The 5gγ level of FBe¹²⁺ at R = 1.5 bohr

An electron in ℝ³ has H = −½Δ − 9/r_A − 4/r_B in atomic units, with A and B fixed 1.5 apart. In ξ = (r_A+r_B)/1.5 and η = (r_B−r_A)/1.5, 5gγ has axial angular momentum m = 4, no node in ξ and no node in η. We enclose the 5gγ eigenvalue E.

Bounds are rounded outwards (lower ones down, upper ones up). Gaps and percentages come from the printed numbers, unless stated otherwise.

At R = 0 the level is the 5g state of charge 13, at −169/50. At large R, 5gγ becomes A's n = 5 parabolic state with n₁ = 0, n₂ = 0, at −81/50. The united-atom series −169/50 + (1352/6875)R² estimates −2.94, without proof.

With E = −(8/9)p², 2r_Ar_B(H−E) splits into
X = −∂(ξ²−1)∂ + 16/(ξ²−1) + p²(ξ²−1) − 19.5ξ on ξ > 1 and Y = −∂(1−η²)∂ + 16/(1−η²) + p²(1−η²) − 7.5η on |η| < 1.
Let α be X's lowest eigenvalue, and β Y's lowest. Both grow with p, and they cancel at the p of 5gγ. So any p and λ with α ≥ λ ≥ −β prove E ≥ −(8/9)p², and the reverse inequalities prove the reverse.

For a lower bound take p = 1.87 and λ = −22.6, and put ν = 19.5/2p = 975/187 and x = 3.74(ξ−1). Expand in Laguerre functions, f = x² e^(−x/2) Σ cₖLₖ⁽⁴⁾(x), whose squared norms go as the binomials C(k+4,4). X is the diagonal 7.48(k+5/2) − ν(ν−1) − 19.5, plus D†D with D = x d/dx + x/2 − 788/187, minus 29.92/(x+7.48). D†D is a sum of squares that link neighbouring k. The last term is −4 plus more squares, since f²x/(x+7.48) is the minimum of (f−d)² + xd²/7.48 over a second series d with coefficients dₖ. Dropping the squares that reach k ≥ 2 can only lower X + 22.6. It leaves a diagonal tail ≥ 10.7 and this form, exact in the proof and rounded here:
−4.171c₀² + 16.55c₁² + (2.214c₀ + 5c₁)² + 4(c₀ − d₀)² + 20(c₁ − d₁)² + 2.674(d₀ − d₁)².
Gaussian elimination, here and below on the exact form, gives the pivots 6.67 (d₀), 2.33 (c₀), 20.5 (d₁), 1.53 (c₁). Each negative one counts an eigenvalue under λ, and with no negative pivot, α ≥ −22.6.

On series Σ (2l+1)uₗPₗ⁽⁴⁾(η) of associated Legendre functions, Y − 22.6 has the form Σ C(l+4,8)[(2l+1)(l²+l−30.1)uₗ² + 7.5(l+5)(uₗ−uₗ₊₁)² + 3.4969(l+5)(l+6)(uₗ−uₗ₊₂)²/(2l+3)]. Dropping the squares that reach l ≥ 8 leaves a tail ≥ 41.9 and this symmetric 4×4 band matrix:
l | diagonal | to l+1 | to l+2 | pivot
4 | 5.211 | −67.5 | −28.61 | 5.21
5 | 998.9 | −675 | −266.3 | 125
6 | 11378 | −3713 | – | 2443
7 | 68081 | – | – | 53027
With no negative pivot, β ≥ 22.6 and E ≥ −(8/9)(1.87)² ≥ −3.109.

For an upper bound keep every square, but set the coefficients with k ≥ 2 or l ≥ 8 to zero, which can only raise α and β. At p = 1.85, λ = −22.7 and ν = 195/37, X + 22.7 gives
−4.805c₀² + 12.97c₁² + (2.270c₀ + 5c₁)² + 5(1.270c₁)² + 4(c₀ − d₀)² + 20(c₁ − d₁)² + 2.703(d₀ − d₁)² + 16.22d₁²,
which is about −2.4 at (d₀, c₀, d₁, c₁) = (6, 10, −1, −2), so α < −22.7. Y − 22.7 gives Σ C(l+4,8)[(2l+1)(l²+l−30.2)uₗ² + 7.5(l+5)(uₗ−uₗ₊₁)² + 3.4225(l+5)(l+6)(uₗ−uₗ₊₂)²/(2l+3)], which is about −54 at (u₄, u₅, u₆, u₇) = (11, 1, 0, 0). So β < 22.7 and E < −3.042.

Keeping N Laguerre and L Legendre terms, and tuning p, gives these bounds on E. The spreads are the distances between the two bounds on α, and on β, at the true p.
N | L | α spread | β spread | lower | upper | gap/(−E) | time
0 | 0 | – | – | −5.02 | none | – | 5 ms
2 | 2 | 0.4 | 4 | −3.55 | −3.06 | 16% | 8 ms
2 | 4 | 0.4 | 0.007 | −3.102 | −3.064 | 1.2% | 7 ms
3 | 4 | 0.0004 | 0.007 | −3.07647 | −3.07575 | 0.023% | 7 ms
3 | 6 | 0.0004 | 2×10⁻⁶ | −3.075793 | −3.075757 | 0.0012% | 7 ms
4 | 6 | 2×10⁻⁶ | 2×10⁻⁶ | −3.07577006 | −3.07576959 | 1.5×10⁻⁵% | 7 ms
5 | 8 | 5×10⁻⁸ | 3×10⁻¹⁰ | −3.0757696819 | −3.0757696767 | 1.7×10⁻⁷% | 7 ms
The first row, with no squares, solves 10p + 9.75/p − 95.0625/p² = 11. With long cuts but one whole group of squares omitted, the bound is −3.88 without 7.5(1−η) (26% too low), −3.45 without p²(1−η²) (12% too low), −3.35 without D†D (8.9% too low) and −3.27 without the differences of the dₖ (6.3% too low). The estimate −2.94 was 4.4% too high.

Uncertified, the eigenfunctions of X and Y for 5gγ have ⟨ξ⟩ = 2.922, ⟨ξ²⟩ = 9.145, ⟨η⟩ = 0.145 and ⟨η²⟩ = 0.110. So ⟨1/r_A⟩ = (4/3)(2.922 + 0.145)/(9.145 − 0.110) = 0.453, ⟨1/r_B⟩ = (4/3)(2.922 − 0.145)/(9.145 − 0.110) = 0.410. Their unrounded values give ⟨−½Δ⟩ = 2.64 and, by the virial theorem, dE/dR = 0.29.

Going through the components of 5g, cuts that reach a gap of 0.01% before rounding give:
level | ξ, η nodes | p | N | L | E
5gσ | 0, 4 | 2.1 | 5 | 9 | [−3.8292, −3.8290]
5gπ | 0, 3 | 2.0 | 4 | 8 | [−3.6662, −3.6659]
5gδ | 0, 2 | 2.0 | 4 | 7 | [−3.4502, −3.4501]
5gφ | 0, 1 | 1.9 | 4 | 6 | [−3.2482, −3.2481]
5gγ | 0, 0 | 1.9 | 3 | 5 | [−3.0759, −3.0757]
This proves 5gσ < 5gπ < 5gδ < 5gφ < 5gγ.